The spin of five strongly repelling electrons on a seven-site cluster with 10 bonds

The seven sites have one orbital each, and the 10 bonds are 1–2–…–7, 1–5, 2–6, 2–7 and 4–6. The Hamiltonian is H = −t Σ hᵢⱼ + U Σ nᵢ↑nᵢ↓, where hᵢⱼ = Σσ (c†ᵢσ cⱼσ + h.c.) hops along a bond. Here t = 1, so energies are in units of t.

This finite Hubbard model holds five electrons, and E(S) is its lowest energy with total spin S. Which spin does the ground state have at large U, and from which U on can that be proved?

Each U that suffices for the proof is rounded up, as are bounds marked ≤. Ratios come from the printed numbers.

The one-electron levels are −3.03531, −1, −0.61803, −0.46433, 1.27678, 1.61803 and 2.22286. The fully polarized state fills the lowest five, for an energy of −3.8409 at any U. Let T be the hopping, P project on states with no doubly occupied site, and Q = 1 − P. At U = ∞ only PTP is left.

S | multiplets in P | in Q | lowest of T | lowest of PTP
1/2 | 105 | 385 | −8.6887 | −4.3301
3/2 | 84 | 140 | −8.1530 | −4.5142
5/2 | 21 | 0 | −3.8409 | −3.8409

The quartet wins at U = ∞, and since that state feels no repulsion, its energy E* ≈ −4.5142 is an upper bound at every U. For another spin, let γ be the height of PTP above E*, and κ the depth of T below E*, so that Q(H − E*)Q ≥ U − κ. With B = QTP, the Schur complement shows that this spin lies above E* once U > κ + ‖B(PTP − E*)⁻¹B†‖, and more crudely once U > κ + ‖B‖²/γ. For S = 1/2 the crude value is about 4.1745 + 20.42/0.1841. Keeping all of QHQ gives the exact U at which the spin passes E*. Each value is rounded up and verified (0.1 s in all), and covers every larger U. S = 5/2 has no states in Q, and stays above E*.

S | κ | γ | ‖B‖² | U that suffices: crude | with the resolvent | with all of QHQ
1/2 | 4.1745 | 0.1841 | 20.42 | 116 | 79.6 | 73.5

So the ground state is a quartet for every U ≥ 73.5. The crude test asks for 1.58 times that, and the resolvent for 1.08 times. The quartet's own energy is lower at finite U, and an upper bound found at one U holds for all smaller U. Using it in place of E* extends the proof a step at a time.

from U | E(3/2) ≤ | first other spin to reach it | proved down to U
73.5 | −4.6888 | 1/2 | 37.1
37.1 | −4.8545 | 1/2 | 24.9
24.9 | −5.0120 | 1/2 | 18.7
18.7 | −5.1636 | 1/2 | 14.9
14.9 | −5.3110 | 1/2 | 12.3
12.3 | −5.4554 | 1/2 | 10.4
10.4 | −5.5969 | 1/2 | 8.9
8.9 | −5.7402 | 1/2 | 7.7

Together these prove S = 3/2 for all U ≥ 7.7, where we stop. Uncertified values of E(S) − E*, for the spins that depend on U, are:

U | S = 1/2 | S = 3/2
2 | −2.766 | −2.707
5 | −1.681 | −1.824
10 | −0.974 | −1.118
20 | −0.456 | −0.611
50 | −0.084 | −0.255
100 | 0.048 | −0.129
200 | 0.116 | −0.065

Other electron numbers N < 7 go the same way. Near ties at U = ∞ are left undecided.

N | E* | other S | κ | γ | ‖B‖² | U with the resolvent | with all of QHQ
2 | −5.0262 (S = 0) | 1 | −0.9909 | 0.9909 | 0.00 | 0 | 0
3 | −5.2438 (S = 1/2) | 3/2 | −0.5905 | 0.5905 | 0.00 | 0 | 0
4 | −5.2342 (S = 1) | 0 | 2.8364 | 0.2492 | 20.00 | 39.8 | 33.8
4 | the same | 2 | −0.1165 | 0.1165 | 0.00 | 0 | 0
6 | −2.911 (S = 0 or 1, within 0.01) | – | – | – | – | – | –